Cluster expansion of a lattice gas on the hyperoctagon lattice: how to share the energy among clusters

The infinite hyperoctagon lattice has sites (1,0,−1), (0,0,0), (−1,1,0), (0,−1,1), repeated with periods (2,2,2), (2,−2,2) and (−2,2,2), with metric R² = x² + y² + z². Each site has an occupation n = 0 or 1, and H = Σ V nᵢnⱼ + Σ W nᵢnⱼnₖ − Σ μ nᵢ, counting each pair once, with couplings labelled by symmetry class. W acts on every image of the triangle (1,0,−1), (0,0,0), (−1,1,0) (3 per site).

class | R² | example | pairs per site
1 | 2 | (0,0,0) to (−1,1,0) | 3/2
2 | 6 | (2,1,−1) to (0,0,0) | 3

Bound the ground-state energy per site, E₀, for (V₁, V₂, W, μ) = (4, −1, 1, 13), (10, 3, −1, 35) and (10, 1, 1, 34).

With spatial averages θ = ⟨n⟩, P = ⟨nᵢnⱼ⟩ and T = ⟨nᵢnⱼnₖ⟩, the energy per site is E = (3/2)V₁P₁ + 3V₂P₂ + 3WT − μθ. If a cluster's energy ε averages to E over its symmetry images, then E₀ ≥ min ε. Equal shares divide each coefficient by the number of such terms in the cluster. Optimized shares, from a linear program, move weight between terms that are congruent under the lattice's symmetries. Consistent marginals also allow differences of congruent products that are not in H, which average to zero too. Every bound is checked exactly on all states. The clusters need not be nested, and a site's letter also stands for its value.

sites | cluster | terms in θ, P₁, P₂, T | states up to symmetry
4 | a (1,0,−1), b (0,0,0), c (−1,1,0), d (0,−1,1) | 4, 3, 3, 3 | 8
6 | a (1,0,−1), b (−2,1,−1), c (0,0,0), d (−1,1,0), e (0,−1,1), f (−1,2,1) | 6, 5, 6, 6 | 24
7 | a (2,2,−2), b (1,0,−1), c (2,1,−1), d (0,0,0), e (−1,1,0), f (3,1,0), g (0,−1,1) | 7, 6, 7, 7 | 72
10 | a (1,−1,−2), b (1,0,−1), c (−2,1,−1), d (2,1,−1), e (0,0,0), f (−1,1,0), g (−1,−2,1), k (0,−1,1), l (−1,2,1), m (1,−1,2) | 10, 9, 12, 12 | 208
12 | a (1,0,−1), b (2,1,−1), c (0,0,0), d (3,1,0), e (−1,−2,1), f (0,−1,1), g (3,2,1), k (4,3,1), l (1,−1,2), m (2,2,2), o (1,0,3), p (2,1,3) | 12, 12, 14, 14 | 1120

The 4-site cluster can be checked by hand. The table below lists its states up to symmetry, with their sums of the terms in θ, P₁, P₂, T, and their energies.
For (4, −1, 1, 13), equal shares for (θ, P₁, P₂, T) are (−13/4, 2, −1, 1), which gives ε₁ ≥ −51/4. Adding (19/12)(a + c + d) − (19/4)b, which averages to 0, gives ε₁′ ≥ −8.
For (10, 3, −1, 35), equal shares are (−35/4, 5, 3, −1), which gives ε₂ ≥ −69/4. Adding (3/4)(a + c + d) − (9/4)b, which averages to 0, gives ε₂′ ≥ −15.
For (10, 1, 1, 34), equal shares are (−17/2, 5, 1, 1), which gives ε₃ ≥ −45/2. Adding (21/10)(a + c + d) − (63/10)b, which averages to 0, gives ε₃′ ≥ −81/5.

abcd | sums of its terms | 4ε₁ | 3ε₁′ | 4ε₂ | ε₂′ | 2ε₃ | 5ε₃′
0000 | 0, 0, 0, 0 | 0 | 0 | 0 | 0 | 0 | 0
0001 | 1, 0, 0, 0 | −13 | −5 | −35 | −8 | −17 | −32
0011 | 2, 0, 1, 0 | −30 | −13 | −58 | −13 | −32 | −59
0100 | 1, 0, 0, 0 | −13 | −24 | −35 | −11 | −17 | −74
0101 | 2, 1, 0, 0 | −18 | −23 | −50 | −14 | −24 | −81
0111 | 3, 2, 1, 1 | −23 | −22 | −57 | −15 | −27 | −78
1011 | 3, 0, 3, 0 | −51 | −24 | −69 | −15 | −45 | −81
1111 | 4, 3, 3, 3 | −28 | −21 | −56 | −14 | −26 | −65

For (4, −1, 1, 13), take particles only where 2x + y ≡ 0, 1 mod 4 (8-site cell, space group P4₃32). Its moments (θ, P₁, P₂, T) are (1/2, 0, 1/2, 0), so E₀ ≤ −8. The table gives a lowest state of each cluster under equal shares, and its lower bounds. Gaps, in brackets, are relative to the ordering energy (a uniformly random configuration’s energy minus this one’s), −43/8 + 8 = 21/8. Consistent marginals gain nothing over optimized shares on these clusters.

sites | lowest state | equal | optimized
4 | 1011 | −51/4 (181%) | −8
6 | 110111 | −149/15 (74%) | −8
7 | 1100111 | −83/7 (147%) | −8
10 | 1011101011 | −227/20 (128%) | −8
12 | 011110011101 | −197/21 (53%) | −8

So E₀ = −8. On 4 sites equal shares pick 1011, which, averaged over the cluster's symmetries, gives ⟨b⟩ = 0 but ⟨a⟩ = 1, although these are congruent.

For (10, 3, −1, 35), take vacancies only where x + y ≡ 3 mod 4 (4-site cell, space group R32). Its moments are (3/4, 1/2, 1/2, 1/4), so E₀ ≤ −15. Gaps, in brackets, are relative to the ordering energy, −95/8 + 15 = 25/8. Consistent marginals gain nothing over optimized shares on these clusters.

sites | lowest state | equal | optimized
4 | 1011 | −69/4 (72%) | −15
6 | 110011 | −61/3 (171%) | −15
7 | 1001111 | −125/7 (91%) | −15
10 | 1011001111 | −115/6 (133%) | −15
12 | 110010011111 | −340/21 (38%) | −15

So E₀ = −15.

For (10, 1, 1, 34), take vacancies only where 3x + 2y − z ≡ 0, 1 mod 8 (8-site cell, space group C2). Its moments are (5/8, 1/4, 5/12, 1/24), so E₀ ≤ −129/8. Gaps, in brackets, are relative to the ordering energy, −97/8 + 129/8 = 4. Consistent marginals gain nothing over optimized shares on these clusters.

sites | lowest state | equal | optimized
4 | 1011 | −45/2 (159%) | −81/5 (1.9%)
6 | 110011 | −65/3 (139%) | −81/5 (1.9%)
7 | 1100111 | −152/7 (140%) | −81/5 (1.9%)
10 | 1011101011 | −431/20 (136%) | −81/5 (1.9%)
12 | 011110011101 | −775/42 (58%) | −81/5 (1.9%)

So −81/5 ≤ E₀ ≤ −129/8.

The linear programs for the two largest clusters took 0.09 s on 10 sites and 0.4 s on 12 sites.